The mixture A₅B₄ in a one-dimensional trap, with contact forces

Five bosons A of mass 3 and four bosons B of mass 1 move in ℝ, each with p²/2m + ½mx² (ħ = ω = 1). A pair at distance r has V = −0.5δ(r) for AA, V = −0.5δ(r) for AB and V = −0.25δ(r) for BB. E is the ground-state energy.

Bounds, including those on the pairs' levels, are rounded outwards (lower ones down, upper ones up). The gap and its percentage come from the printed numbers.

The total mass is 15 + 4 = 19. Post's identity makes H − 1/2 a sum of pair terms ½wp² + ½kr² + V, with k = mm′/19 and w = (m + m′)²/(19mm′). For gδ(r) the lowest level is η√(wk), where 2Γ(¾ − η/2)/Γ(¼ − η/2) = −γ and γ = g/(w³k)^¼.
pair | number | k | w | √(wk) | γ | η | level ≥
AA | 10 | 9/19 | 4/19 | 0.3158 | −1.9392 | −1.8194 | −0.5746
AB | 20 | 3/19 | 16/57 | 0.2105 | −2.05681 | −2.0604 | −0.4338
BB | 6 | 1/19 | 4/19 | 0.10526 | −1.67938 | −1.33283 | −0.1403
So E ≥ 0.5 − 10 × 0.5746 − 20 × 0.4338 − 6 × 0.1403 = −14.7638.

The internal kinetic energy of A₅ and B₄ can be reshared, since any normalized mix of pᵢ − P/N, pⱼ − P′/N′ and two species' relative momentum is conjugate to r, with P and P′ their total momenta. A share s from N bosons of total mass M gives like pairs w = 4s/M, and n unlike pairs √w = Σ√(s(N − 1)²/Mn) + √((M + M′)²/19MM′n). A gives 0.78 (was 15/19) to AA and 0.22 (was 4/19) to AB; B gives 0.82 (was 15/19) to AB and 0.18 (was 4/19) to BB (10 ms to optimize).
pair | w, rounded down | √(wk) | γ | η | level ≥
AA | 0.78 × 4/15 ≥ 0.20800 | 0.3139 | −1.9568 | −1.8547 | −0.5822
AB | [√(0.22 × 4/75) + √(0.82 × 9/80) + √(19/1200)]² ≥ 0.28931 | 0.21373 | −2.01074 | −1.96443 | −0.4199
BB | 0.18 × 1 ≥ 0.18000 | 0.09733 | −1.88875 | −1.7201 | −0.1675
Now E ≥ 0.5 − 10 × 0.5822 − 20 × 0.4199 − 6 × 0.1675 = −14.7250.

From above take exp(−½Σar²), with a = 2.5 for AA, 0.87 for AB and 0.26 for BB. A pair has ⟨r²⟩ = (1/2)R and ⟨δ⟩ = 1/√(πR), where R is its resistance in a network of conductances a. Modes within A have stiffness 5 × 2.5 + 4 × 0.87 = 15.98 and within B have stiffness 5 × 0.87 + 4 × 0.26 = 5.39. Energies are rounded up.
pair | R | (1/4)a(1/m + 1/m′) | (1/4)kR | ⟨V⟩ | all such pairs
AA | 2/15.98 ≈ 0.12516 | 0.4167 | 0.0149 | −0.7973 | −3.6570
AB | (4/5)/15.98 + (3/4)/5.39 + 1/17.40 ≈ 0.2467 | 0.2900 | 0.0098 | −0.5679 | −5.3620
BB | 2/5.39 ≈ 0.3711 | 0.1300 | 0.0049 | −0.2315 | −0.5796
With the centre of mass, E ≤ −9.0986.

So −14.7250 ≤ E ≤ −9.0986. The gap 5.6264 is 27% of the trial state's Σ|⟨V⟩| = 20.7, and resharing gained little. Gaussians of the unrounded widths overshoot the reshared levels by totals of 2.1528 for AA, 3.1001 for AB and 0.3730 for BB, leaving 0.0005 for the trial state's extra kinetic energy and rounding.

Changing only AB gives:
V for AB | A's share to AB | Post | reshared | upper
0.5δ(r) | 0.02 | −1.494 | −0.406 | 3.612
−0.25δ(r) | 0.079 | −7.672 | −7.225 | −4.225
−δ(r) | 0.45 | −41.652 | −37.560 | −23.691